Stability against breakup of charges (−1, +3, −1, −1, −1) of masses (10, 3, 3, 1, 1) in a plane

Five point charges move in a continuous plane, with H = Σ pᵢ²/2mᵢ + Σᵢ<ⱼ qᵢqⱼ/rᵢⱼ and ħ = 1. Particles 1 to 5 have charges −1, +3, −1, −1, −1 and masses 10, 3, 3, 1, 1. E is the bottom of the spectrum, at zero total momentum, with identical particles symmetric in space. Labels such as 12 name groups of particles. Is there a bound state, and by how much?

All bounds are rounded outwards (lower ones down, upper ones up). Percentages come from the printed numbers and, except the first trial function's, are rounded down.

By the HVZ theorem the continuum starts at the lowest breakup into two fragments. A trial energy proves binding only against lower bounds on those. A fragment with no attraction counts as 0, and a pair with attraction −g/r and ν = 1/mᵢ + 1/mⱼ has −2g²/ν. Triples are bounded below by a verified local energy (Barta) or by their pairs, and quadruples by a splitting into triples. Upper bounds come from Gaussians or from their own breakups. Rounded outwards:
12: g = 3, ν = 13/30, energy [−41.539, −41.538]
23: g = 3, ν = 2/3, energy −27
24, 25: g = 3, ν = 4/3, energy −13.5
123: [−59.775, −59.565], at least 43% below its pair 12
124, 125: [−49.178, −48.952], at least 17% below its pair 12
234, 235: [−34.719, −34.538], at least 27% below its pair 23
245: [−22.248, −22.190], at least 64% below its pair 24
1234, 1235: [−63.124, −62.019]
1245: [−53.438, −52.588]
2345: [−38.977, −38.289]

The breakups, up to symmetry, are:
fragments | their charges | energy
1234 + 5 | 0, −1 | [−63.124, −62.019]
123 + 45 | +1, −2 | [−59.775, −59.565]
1245 + 3 | 0, −1 | [−53.438, −52.588]
124 + 35 | +1, −2 | [−49.178, −48.952]
345 + 12 | −3, +2 | [−41.539, −41.538]
2345 + 1 | 0, −1 | [−38.977, −38.289]
234 + 15 | +1, −2 | [−34.719, −34.538]
145 + 23 | −3, +2 | −27
245 + 13 | +1, −2 | [−22.248, −22.190]
134 + 25 | −3, +2 | −13.5
1345 + 2 | −4, +3 | 0
The lowest is 1234 + 5.

A first trial function is exp(−Σ aᵢⱼrᵢⱼ²), with a₁₂ = 71, a₂₃ = 19, a₂₄ = a₂₅ = 0.42 and the rest zero. Its kinetic energy is Σaν ≈ (71 × 13/30 + 19 × 2/3 + 2 × 0.42 × 4/3) ≈ 44.6. Each ⟨1/r⟩ is √(2π/Ω), where Ω is the pair's resistance in a network of conductances aᵢⱼ: Ω₁₂ = 0.01408, Ω₁₃ = 0.06672, Ω₁₄ = Ω₁₅ = 2.395, Ω₂₃ = 0.05263, Ω₂₄ = Ω₂₅ = 2.381, Ω₃₄ = Ω₃₅ = 2.434, Ω₄₅ = 4.762. The potential energy is −3 × 21.12 + 9.704 + 2 × 1.620 − 3 × 10.93 − 6 × 1.624 + 2 × 1.607 + 1.149 ≈ −88.6. The total, about −44.0, is 30% short of −63.124.

Sums of such Gaussians, symmetrized and with every aᵢⱼ locally optimized as a random search adds terms, under a growing cap on their widths, give in ball arithmetic the upper bounds U. Margins are relative, and rounded down.
Gaussians | U | margin below −63.124 | below −62.019 (no proof) | seconds
1 | −47.3 | −25.1% | −23.8% | 0.04
4 | −59.2 | −6.22% | −4.55% | 0.1
12 | −61.5 | −2.58% | −0.837% | 0.6
35 | −62.231 | −1.42% | 0.341% | 2.1
100 | −62.368 | −1.20% | 0.562% | 6.5
300 | −62.395 | −1.16% | 0.606% | 35

The best U is 0.38 below the fragments' own upper bound, but two upper bounds prove nothing. Binding stays unproved until 1234 + 5 can be shown to lie above −62.395. A separate splitting of H into triples gives E ≥ −64.97, so the binding energy is at most 2.96.

In the last trial state (⟨1/r⟩ is rounded so as to raise the energy, and ⟨r⟩ is uncertified):
pairs | qᵢqⱼ | ⟨1/r⟩ | ⟨r⟩ | ⟨r⟩ of the pair alone
12 | −3 | 27.258 | 0.0736 | 0.0722
13 | +1 | 12.459 | 0.135 | –
14, 15 | +1 | 3.2609 | 0.717 | –
23 | −3 | 16.120 | 0.125 | 0.111
24, 25 | −3 | 3.5032 | 0.717 | 0.222
34, 35 | +1 | 2.9547 | 0.732 | –
45 | +1 | 1.4750 | 1.15 | –